LiHe⁴⁺ at a bond length of 2.5, lowest δ state: finding a lower bound with a short, complete proof

An electron moves around two fixed nuclei on the z axis: A, of charge 3, at z = −1.25, and B, of charge 2, at z = 1.25. Its distances are a from A and b from B. E is the lowest level with angular momentum 2 about the z axis. In atomic units, without the constant Coulomb energy between A and B,
  H = −∇²/2 + V, with V = −3/a − 2/b.
A large variational calculation gives a computed E, which guides the searches but is not used in the proofs. The task is to prove a lower bound without a basis set, and to find an upper bound.

The configurations are |a − b| ≤ 2.5 ≤ a + b. Let c = (a² + b² − 6.25)/(2ab), the cosine of the angle between the directions to A and B. The lowest state is unique and has no nodes beyond those that its symmetry forces, so it is χ times a function of a and b, where χ = (x + iy)². As ∇²χ = 0, ∇²(χf) = χΔf, where Δf = ∇²f + 2∇χ·∇f/χ. Then
  |∇a|² = 1, |∇b|² = 1, ∇a·∇b = c, Δa = 6/a, Δb = 6/b.

The local energy of φ = χ exp(−S) is
  W = Hφ/φ = V + ΔS/2 − |∇S|²/2.
For any state ψ of this form, integration by parts gives ⟨ψ|H − W|ψ⟩ = ∫|∇ψ − ψ∇φ/φ|²/2 ≥ 0, so E ≥ inf W (Barta's inequality). Here S must be finite inside the region. It may have cusps, but no kink across a surface, which would add a delta function to W. To be checked by hand, the proof must be short, so allow at most 30 terms in the numerator of W minus a constant, as one fraction in a and b. Limits are for ε → 0⁺. Proved bounds are rounded outwards, the window comes from the printed bounds, and its percentage is rounded up.

A beam search adds simple terms to S one at a time, within that limit, with constants sized from the variational calculation. At each step it keeps up to three forms of S, judged by their gap to the computed E and the length of the numerator, and in all it tries about 110. The steps below retrace the start of the winning form, and show in hindsight that all but the last fall short of the final bound. Each new term is compared with others that are picked afterwards, from those that do clearly worse, or from the best few of those that are too long for the search.

Start with S = αa + βb, for which
  W = 3(α − 1)/a + (3β − 2)/b − α²/2 − β²/2 − αβc.
A search over simple configurations finds a few that bound inf W from above.
  At a = ε, b = 2.5 + ε (at A), εW tends to C₁ = 3α − 3, which must not be negative.
  At a = 4.5, b = 2 (on the axis, on the side of B), W is W₁ = −α²/2 − αβ − β²/2 + 2α/3 + 3β/2 − 5/3.
So inf W ≤ W₁ + 5C₁/18 = −α²/2 − αβ − β²/2 + 3α/2 + 3β/2 − 5/2 = −11/8 − (2α + 2β − 3)²/8. Whatever the coefficients, that is at most −1.37.

Some candidates for a term γf, with all the coefficients optimized (computed):
  f | terms in the numerator | best γ | inf W
  ab/(a + b) | 20 | 0.96 | −1.154
  (a − b)² | 15 | −0.041 | −1.119
  (a − b)⁴ | 37 | −0.0069 | −1.161
  ln(5 + a²) | 18 | no gain (meaning under about 1% of what is left to gain)
  ln(2 + (a − b)²) | 28 | −0.23 | −1.177
The winning form has f = (a − b)², for which Δf = 28 − 12a/b − 12b/a − 4c, so that S = αa + βb + γ(a − b)².
The winning form has one more term, ln(3 + a + b), which raises inf W to about −1.1084 (computed). But no short proof is found beyond this step, so stop here.
This step's optimum has α ≈ 0.883, β ≈ 0.508 and γ ≈ −0.0406. To leave room to round the coefficients, aim for E ≥ −1.12.

Round the coefficients to fractions one at a time, optimizing the rest again. Repeat with larger denominators, and keep the shortest proof found. With S = 22a/25 + 64b/125 − (a − b)²/25,
  ∂S/∂a = 22/25 − 2(a − b)/25
  ∂S/∂b = 64/125 + 2(a − b)/25
  ΔS = 132/(25a) + 384/(125b) − 28/25 + 12a/(25b) + 12b/(25a) + 4c/25
Multiply W + 1.12 by D = 62500ab, which is positive, one part at a time:
  D(V + 1.12) = −125000a − 187500b + 70000ab
  DΔS/2 = −15625 + 96000a + 165000b + 17500a² − 35000ab + 17500b²
  D|∇S|²/2 = 200ab(11 − a + b)² + 10(11 − a + b)(32 + 5a − 5b)(−25 + 4a² + 4b²) + 8ab(32 + 5a − 5b)²
    = −88000 − 5750a + 5750b + 15330a² + 29892ab + 15330b² + 920a³ − 2760a²b + 2760ab² − 920b³ − 200a⁴ + 800a³b − 1200a²b² + 800ab³ − 200b⁴
  N = D(W + 1.12) = 72375 − 23250a − 28250b + 2170a² + 5108ab + 2170b² − 920a³ + 2760a²b − 2760ab² + 920b³ + 200a⁴ − 800a³b + 1200a²b² − 800ab³ + 200b⁴
Put a = 5v/2 + w and b = 5/2 − 5v/2 + w, with 0 ≤ v ≤ 1 and w ≥ 0. Then
  N = 37500 − 131450v − 27880w + 355200v² + 9448w² − 365000v³ + 125000v⁴
    Its terms come closest to cancelling near v = 1, w = 1.5, so try simple squares, including some that are small there, and choose among them by linear programming:
    = (1 − 3v)²(1 − v)²(16580 + 1197v) + 4647(3 − 2w)²/2 + 4(1 − v)(2 + 1127v⁴) + 6265v³(1 − v²) + 1/2 + v + 2w + 16v² + 154w² + 321v³
In the final forms, every term is a product of squares and of factors that are nonnegative in the allowed ranges, so W ≥ −1.12 everywhere, and E ≥ −1.12.

For an upper bound, try ψ = χP exp(−S), with S = α(a + b) and P a polynomial. With the parameters optimized (computed), a constant polynomial gives −1.0874.
For one more term in it, 13 candidates are tried. The best, and a few of those that do clearly worse, would give:
  (a − b)⁴: −1.0886
  a: −1.0957
  b²: −1.1007
Keep b².
The other 12 are tried for the next term, and are listed in the same way:
  (a − b)²: −1.1017
  (a + b)²: −1.1007
  (a − b)³: −1.1007
  a⁴: −1.1008
Keep (a − b)².

Take S = 7(a + b)/8 and P = 12 + 2b² + (a − b)². By the variational principle E ≤ ⟨WP² + |∇P|²/2⟩/⟨P²⟩, where ⟨X⟩ is the mean of X with weight |χ|² exp(−2S). Here
  W = V + ΔS/2 − |∇S|²/2 = −3/(8a) + 5/(8b) − 49(1 + c)/64
  P² = 144 + 24a² − 48ab + 72b² + a⁴ − 4a³b + 10a²b² − 12ab³ + 9b⁴
  |∇P|²/2 = 4a²(1 − c) + 16ab(c − 1) + 4b²(5 − 3c)
Put a = 1.25(λ + μ) and b = 1.25(λ − μ). The volume element times |χ|² is proportional to (1 − μ²)²(λ² − 1)²(λ² − μ²), with μ from −1 to 1 and λ from 1 to ∞. Every integrand is then a polynomial times exp(−kλ), and the integrals Aₙ of λⁿ exp(−kλ) obey Aₙ = A₀ + nAₙ₋₁/k.
With the exact means, ⟨P²⟩ ≈ 849.724 and ⟨WP² + |∇P|²/2⟩ ≈ −936.099, which proves E ≤ −1.1016.

Together, −1.12 ≤ E ≤ −1.1016, a window of 0.0184. The continuum for this symmetry starts at 0, so the state is bound, and the window is at most 1.7% of its binding energy.